Certified correlations of the spin-½ Heisenberg meta-phenylene chain

Each cell n ∈ ℤ has spins aₙ, bₙ, cₙ, dₙ, fₙ and gₙ of length ½ (ħ = 1), and

H = Σₙ [−aₙ·bₙ − bₙ·cₙ − cₙ·fₙ − fₙ·gₙ − aₙ·dₙ − dₙ·gₙ + gₙ·aₙ₊₁].

Bound the mean of O = aₙ·dₙ, averaged over n, in every ground state, and then other correlations.

Bounds, including those on probabilities, are rounded outwards (lower ones down, upper ones up). Widths and probabilities come from the printed bounds.

The spectrum of O runs from −0.75 to 0.25. A matrix-product state of bond dimension χ = 48 has energy at most U = −1.9154 per cell. A ground state of H is a trial state for H + tΣₙO, so if that operator's energy is at least L(t), then t⟨O⟩ ≥ L(t) − U.

For t = 1, that operator is the sum of the translates of

K = −a₂·b₂ − b₂·c₂ − c₂·f₂ − f₁·g₁ − d₁·g₁ + g₁·a₂.

The cluster also holds d₂, which this operator leaves free but the sectors count. The lowest sectors of K begin at −1.7371 for total spin 0, −1.7371 for 1 and −1.689 for 2. So ⟨O⟩ ≥ (−1.738 + 1.9154)/1 ≥ 0.177.

Averaged over translations, any state's density matrix on the consecutive sites c₁, d₁, f₁, g₁, a₂, b₂, c₂, d₂, f₂, g₂, a₃ (written c₁…a₃) has equal marginals on its first and last five spins. Minimizing the energy over all such matrices, at round values of t picked with hindsight from the optimization below, gives:

t | L(t) | ⟨O⟩
−10 | −4.394 | ≤ 0.248
−5 | −3.152 | ≤ 0.248
−2 | −2.416 | ≤ 0.251
0.5 | −1.828 | ≥ 0.174
1 | −1.727 | ≥ 0.188
2 | −1.928 | ≥ −0.007

With t optimized for each side, and shown rounded, the interval closes as follows. Each row rests on separate certificates, which are not printed. At infinite t, H drops out, which leaves a bound on O alone, such as an end of its spectrum. Widths are fractions of the operator's spectral range.

best cluster tried of each length, by L(0) | L(0) | best t (lower, upper) | ⟨O⟩ | width | time
a₁…a₂ | −2.014 | 1.163, −∞ | 0.156 to 0.25 | 9.4% | 0.09 s
d₁…f₂ | −1.948 | 0.95, −11 | 0.184 to 0.25 | 6.6% | 0.1 s
d₁…g₂ | −1.944 | 0.97, −6.4 | 0.184 to 0.249 | 6.5% | 0.2 s
a₁…d₂ | −1.941 | 0.93, −4.9 | 0.188 to 0.248 | 6.0% | 0.6 s
c₁…a₃ | −1.940 | 0.92, −5.1 | 0.189 to 0.248 | 5.9% | 2 s

Without any U, c₁…a₃ allows −0.75 to 0.25; with U = −1.74999 (χ = 1), 0.045 to 0.25; with U = −1.897 (χ = 2), 0.170 to 0.25; with U = −1.9076 (χ = 4), 0.180 to 0.249.

The same method bounds other means. The last two columns, from the density matrix that gives L(0) and from the trial state, are uncertified.

operator | spectral range | proved on c₁…a₃ | width | at L(0) | trial state
aₙ·bₙ | 1 | 0.192 to 0.248 | 5.6% | 0.230 | 0.228
bₙ·cₙ | 1 | 0.221 to 0.25 | 2.9% | 0.249 | 0.248
aₙ·dₙ | 1 | 0.189 to 0.248 | 5.9% | 0.229 | 0.224
gₙ·aₙ₊₁ | 1 | −0.597 to −0.438 | 16% | −0.523 | −0.516
cₙ·dₙ | 1 | 0.192 to 0.25 | 5.8% | 0.248 | 0.247
dₙ·fₙ | 1 | 0.200 to 0.25 | 5.0% | 0.248 | 0.247
aₙ·cₙ | 1 | 0.166 to 0.246 | 8.0% | 0.220 | 0.214
fₙ·aₙ₊₁ | 1 | −0.393 to −0.207 | 19% | −0.302 | −0.286
bₙ·fₙ | 1 | 0.198 to 0.25 | 5.2% | 0.247 | 0.242

These averages over n have consequences. The spins gₙ and aₙ₊₁ are entangled for at least some n, as −0.438 < −0.25, the limit for separable states, and form a singlet with mean probability 68.8 to 84.7%.